TM gap above band 4 of a rectangular photonic crystal of round rods, with plane group p2mm

Light in the plane of an infinite crystal obeys −∇²E = (2πν)² εE, for the field perpendicular to the plane, where ν is 1 over the vacuum wavelength. The cell is spanned by perpendicular vectors of lengths 1 and 0.8. With centres in fractional coordinates, ε = 12 in discs of radius 0.1 centred at (1/4, 0.3), (1/4, 0.7), (3/4, 0.3) and (3/4, 0.7); ε = 12 in a disc of radius 0.07 centred at (0, 0); and ε = 1 elsewhere. Bound max ν₄(k) and min ν₅(k) over the Brillouin zone.

Bounds, including that on |k|, are rounded outwards (lower ones down, upper ones up). So are the percentages that bound gap/midgap, which come from the printed bounds on ν.

Wave vectors are listed in the reciprocal basis, so exp(2πi G·r) is periodic for integers G = (h, j), and |G|² = h² + 1.5625j². The discs fill f = 4×π×0.1²/0.8 ≈ 0.1571 and π×0.07²/0.8 ≈ 0.01924 of the cell. So ε has mean 2.940 and Fourier coefficients 11 × Σ f F S, where F = 2J₁(x)/x at x = 2π|G| × radius, and S is the mean of exp(−2πi G·r) over the centres. These are the first few, with each entry calculated from unrounded values:

G | G² | x | F | S | coefficient
(1, 0) | 1 | 0.63, 0.44 | 0.951, 0.976 | 0, 1 | 0.207
(0, 1) | 1.5625 | 0.79, 0.55 | 0.925, 0.963 | −0.309, 1 | −0.290
(1, 1) | 2.5625 | 1.01, 0.70 | 0.879, 0.939 | 0, 1 | 0.199
(2, 0) | 4 | 1.26, 0.88 | 0.815, 0.906 | −1, 1 | −1.217
(2, 1) | 5.5625 | 1.48, 1.04 | 0.749, 0.871 | 0.309, 1 | 0.585
(0, 2) | 6.25 | 1.57, 1.10 | 0.722, 0.856 | −0.809, 1 | −0.828
(1, 2) | 7.25 | 1.69, 1.18 | 0.682, 0.835 | 0, 1 | 0.177

Write [g] for a function's matrix in the kept plane waves. Ritz's method, with [ε], gives upper bounds. By Cauchy–Schwarz, multiplication by a positive g is at least the operator that is [1/g]⁻¹ on those waves and 0 on the rest. Apply that to g = c − ε, with a constant c > 12. The omitted waves then decouple and see ε = c. So replacing [ε] by c − [1/g]⁻¹ gives lower bounds, so long as each omitted wave has |k + G|² ≥ cν².

Symmetry and time reversal leave 1/4 of the zone, a quadrilateral with corners Γ = (0, 0), X = (1/2, 0), Y = (0, 1/2) and S = (1/2, 1/2). There |k| ≤ 0.8004, so c = (least omitted |G| − 0.8004)²/0.75², rounded down, serves up to ν = 0.75. Where a coarse search puts the edges:

waves | next G² | c | ν₄ at Γ | ν₅ at Γ | time
15 | 6.25 | 5.13 | ≤ 0.657, no lower bound | ≤ 0.679, no lower bound | 4 ms
47 | 18.0625 | 21.1 | [0.583, 0.612] | [0.584, 0.648] | 12 ms
133 | 55.0625 | 77.9 | [0.6049, 0.6086] | [0.6302, 0.6353] | 40 ms
353 | 140.5625 | 217 | [0.60728, 0.60800] | [0.6334, 0.6348] | 0.4 s

With 353 waves, the symmetry points and corners have:

k | vacuum ν² | ν₄ | ν₅
Γ | 0, 1 (×2), 25/16 (×2) | [0.607, 0.608] | [0.633, 0.635]
X | 1/4 (×2), 29/16 (×4) | [0.583, 0.585] | [0.665, 0.667]
Y | 0.39 (×2), 1.39 (×4) | [0.555, 0.557] | [0.684, 0.686]
S | 0.64 (×4), 2.64 (×4) | [0.471, 0.473] | [0.705, 0.707]

The quadratic form is convex in k. So on a triangle, the top Ritz value in the centre's four lowest states is greatest at a corner, and bounds ν₄ from above. Five triangles give ν₄ ≤ 0.6344:

corners | its ν there
Γ, (0, 1/4), (1/4, 1/4) | 0.6255, 0.5915, 0.5839
Γ, X, (1/4, 1/4) | 0.6284, 0.6002, 0.5860
(0, 1/4), Y, (1/4, 1/4) | 0.5925, 0.5667, 0.5797
(1/4, 1/4), Y, S | 0.5781, 0.5911, 0.4868
(1/4, 1/4), X, S | 0.5750, 0.6344, 0.4943

For ν₅, take the lower-bound form, replace it by its tangent in k at the centre, and add a large penalty, of rank four, on its own four lowest states there. The least eigenvalue is then at most ν₅², and concave in k, so it's least at a corner. Five triangles give ν₅ ≥ 0.5996:

corners | its ν there
Γ, (0, 1/4), (1/4, 1/4) | 0.6124, 0.6563, 0.6663
Γ, X, (1/4, 1/4) | 0.5996, 0.6472, 0.6669
(0, 1/4), Y, (1/4, 1/4) | 0.6571, 0.6745, 0.6659
(1/4, 1/4), Y, S | 0.6722, 0.6594, 0.6933
(1/4, 1/4), X, S | 0.6735, 0.6337, 0.6914

Now bisect the worst cell repeatedly, each half keeping its parent's bound if that is better.

triangles | max ν₄ ≤ | min ν₅ ≥ | gap/midgap ≥ | time
2 + 2 | 0.6712 | 0.5724 | not proved | 0.2 s
5 + 5 | 0.6344 | 0.5996 | not proved | 0.6 s
20 + 20 | 0.6086 | 0.6332 | 3.9% | 2.7 s
80 + 80 | 0.6080 | 0.6334 | 4.0% | 11 s

So 0.6080 < ν < 0.6334 has no TM mode. Conversely ν₄ ≥ 0.60728 at Γ and ν₅ ≤ 0.6348 there too, which encloses both edges and limits the ratio to 4.5%. Before rounding, the cutoff's uncertainty in those two levels makes up nearly all of the enclosures' combined width. Those two Ritz states hold 95% and 80% of their electric energy where ε = 12.

TE modes fill this gap: band 2 runs from below 0.432 at X to above 0.739 at Γ.

With 147 waves and other sizes:

radius | max ν₄ | min ν₅
0.085, 0.055 | [0.656, 0.663] | [0.714, 0.725]
0.095, 0.065 | [0.619, 0.625] | [0.654, 0.663]
0.105, 0.075 | [0.589, 0.594] | [0.603, 0.611]
0.115, 0.085 | [0.560, 0.569] | [0.563, 0.569]